Concavity between exact solutions for a cosh-type well in three-dimensional hyperbolic space

(a) A particle in three-dimensional hyperbolic space of curvature −1 has H = −∇² + V with V = cosh⁴r − (35/3) cosh²r (ħ²/2m = 1), where r is the distance from a fixed point. E₀ is its lowest energy. Enclose E₀ using nearby potentials whose lowest states are known in closed form.
(b) As in (a), with V = (9/4) cosh⁴r − (73/4) cosh²r.
(c) As in (a), with V = 4 cosh⁴r − (76/3) cosh²r.

Bounds, including those on roots, are rounded outwards (lower ones down, upper ones up). Gaps and percentages come from the rounded numbers as printed.

(a) The ground state has no node, so work among radial states. Here ∇²ψ = ψ″ + 2ψ′ coth r, with weight sinh²r. Put y = sech²r ∈ (0, 1], so that y′ = −2y tanh r, tanh²r = 1 − y and V = 1/y² − 35/(3y).

Let λ be the coefficient of 1/y in V, here −35/3. The lowest level E(λ) is a minimum of linear functions, so it is concave. With φ = e^(−(1/2)cosh²r),
  Hφ = [(λ + 5)/y − 1]φ
  H((1/y)φ) = [(λ + 9)/y² − 13/y + 2]φ
  H((1/y²)φ) = [(λ + 13)/y³ − 33/y² + 12/y]φ
  H((1/y³)φ) = [(λ + 17)/y⁴ − 61/y³ + 30/y²]φ
At λ = −4N − 5, H keeps polynomials of degree N in 1/y, times φ. The N + 1 eigenfunctions so found have at most N nodes, so they are the lowest.

N = 0, λ = −5: E = −1.

N = 1, λ = −9: the matrix [[−1, 2], [−4, −13]] has the characteristic polynomial E² + 14E + 21, with lowest root −7 − 2√7, between −12.2916 and −12.2915.

N = 2, λ = −13: the matrix [[−1, 2, 0], [−8, −13, 12], [0, −4, −33]] has the characteristic polynomial E³ + 47E² + 539E + 1005, with lowest root between −30.3122 and −30.3121.

N = 3, λ = −17: the matrix [[−1, 2, 0, 0], [−12, −13, 12, 0], [0, −8, −33, 30], [0, 0, −4, −61]] has the characteristic polynomial E⁴ + 108E³ + 3582E² + 39292E + 84777, with lowest root between −56.2918 and −56.2917.

The chord from N = 1 to 2 lies under the curve, so E₀ ≥ (1/3)(−12.2916) + (2/3)(−30.3122) ≥ −24.3054. The chord from N = 3 to 2, continued, lies over it: E₀ ≤ (4/3)(−30.3121) − (1/3)(−56.2918) ≤ −21.6522. The chord from N = 0 to 1, continued, lies over it: E₀ ≤ (5/3)(−12.2915) − (2/3)(−1) ≤ −19.8191.

So −24.3054 ≤ E₀ ≤ −21.6522, a gap of 25% of the zero-point energy (10.6). Numerically (uncertified) E₀ ≈ −23.43248. On the same scale the lower bound misses it by 8.2%, and the upper bounds −21.6522 and −19.8191 by 17% and 34%.

(b) Put y = sech²r ∈ (0, 1], so that y′ = −2y tanh r, tanh²r = 1 − y and V = 9/(4y²) − 73/(4y).

Let λ be the coefficient of 1/y in V, here −73/4. With φ = e^(−(3/4)cosh²r),
  Hφ = [(λ + 33/4)/y − 3/2]φ
  H((1/y)φ) = [(λ + 57/4)/y² − 31/(2y) + 2]φ
  H((1/y²)φ) = [(λ + 81/4)/y³ − 75/(2y²) + 12/y]φ
  H((1/y³)φ) = [(λ + 105/4)/y⁴ − 135/(2y³) + 30/y²]φ
At λ = −6N − 33/4, H keeps polynomials of degree N in 1/y, times φ.

N = 0, λ = −33/4: E = −3/2.

N = 1, λ = −57/4: the matrix [[−3/2, 2], [−6, −31/2]] has the characteristic polynomial E² + 17E + 141/4, with lowest root −17/2 − √37, between −14.5828 and −14.5827.

N = 2, λ = −81/4: the matrix [[−3/2, 2, 0], [−12, −31/2, 12], [0, −6, −75/2]] has the characteristic polynomial E³ + 109E²/2 + 3027E/4 + 15039/8, with lowest root between −33.6995 and −33.6994.

N = 3, λ = −105/4: the matrix [[−3/2, 2, 0, 0], [−18, −31/2, 12, 0], [0, −12, −75/2, 30], [0, 0, −6, −135/2]] has the characteristic polynomial E⁴ + 122E³ + 9399E²/2 + 124497E/2 + 2803545/16, with lowest root between −60.6568 and −60.6567.

The chord from N = 1 to 2 lies under the curve, so E₀ ≥ (1/3)(−14.5828) + (2/3)(−33.6995) ≥ −27.3273. The chord from N = 3 to 2, continued, lies over it: E₀ ≤ (4/3)(−33.6994) − (1/3)(−60.6568) ≤ −24.7136. The chord from N = 0 to 1, continued, lies over it: E₀ ≤ (5/3)(−14.5827) − (2/3)(−1.5) ≤ −23.3045.

So −27.3273 ≤ E₀ ≤ −24.7136, a gap of 25% of the zero-point energy (10.5). Numerically (uncertified) E₀ ≈ −26.48869. On the same scale the lower bound misses it by 8.0%, and the upper bounds −24.7136 and −23.3045 by 17% and 30%.

(c) Put y = sech²r ∈ (0, 1], so that y′ = −2y tanh r, tanh²r = 1 − y and V = 4/y² − 76/(3y).

Let λ be the coefficient of 1/y in V, here −76/3. With φ = e^(−cosh²r),
  Hφ = [(λ + 12)/y − 2]φ
  H((1/y)φ) = [(λ + 20)/y² − 18/y + 2]φ
  H((1/y²)φ) = [(λ + 28)/y³ − 42/y² + 12/y]φ
  H((1/y³)φ) = [(λ + 36)/y⁴ − 74/y³ + 30/y²]φ
At λ = −8N − 12, H keeps polynomials of degree N in 1/y, times φ.

N = 0, λ = −12: E = −2.

N = 1, λ = −20: the matrix [[−2, 2], [−8, −18]] has the characteristic polynomial E² + 20E + 52, with lowest root −10 − 4√3, between −16.9283 and −16.9282.

N = 2, λ = −28: the matrix [[−2, 2, 0], [−16, −18, 12], [0, −8, −42]] has the characteristic polynomial E³ + 62E² + 1004E + 3048, with lowest root between −37.2339 and −37.2338.

N = 3, λ = −36: the matrix [[−2, 2, 0, 0], [−24, −18, 12, 0], [0, −16, −42, 30], [0, 0, −8, −74]] has the characteristic polynomial E⁴ + 136E³ + 5944E² + 91296E + 309648, with lowest root between −65.1681 and −65.168.

The chord from N = 1 to 2 lies under the curve, so E₀ ≥ (1/3)(−16.9283) + (2/3)(−37.2339) ≥ −30.4654. The chord from N = 3 to 2, continued, lies over it: E₀ ≤ (4/3)(−37.2338) − (1/3)(−65.1681) ≤ −27.9223. The chord from N = 0 to 1, continued, lies over it: E₀ ≤ (5/3)(−16.9282) − (2/3)(−2) ≤ −26.8803.

A rough trial state does no better. Take ψ = (1 − y)φ with φ = sech⁵r, so that ψ′/φ = (7y − 5) tanh r. Averaging over the normalized φ², ⟨yⁿ⁺¹⟩/⟨yⁿ⟩ = 2(n + 4)/(2n + 11), so ⟨1/y²⟩ = 21/8, ⟨1/y⟩ = 3/2, ⟨y⟩ = 8/11, ⟨y²⟩ = 80/143 and ⟨y³⟩ = 64/143. Then
  norm = ⟨1 − 2y + y²⟩ = 1 − 16/11 + 80/143 = 15/143
  kinetic = ⟨25 − 95y + 119y² − 49y³⟩ = 25 − 760/11 + 9520/143 − 3136/143 = 79/143
  potential = ⟨4/y² − 100/(3y) + 164/3 − 76y/3⟩ = 21/2 − 50 + 164/3 − 608/33 = −215/66
and E₀ ≤ (79/143 − 215/66)/(15/143) = −2321/90 < −25.7888.

So −30.4654 ≤ E₀ ≤ −27.9223, a gap of 24% of the zero-point energy (10.4). Numerically (uncertified) E₀ ≈ −29.67783. On the same scale the lower bound misses it by 7.6%, and the upper bounds −27.9223, −26.8803 and −25.7888 by 17%, 27% and 37%.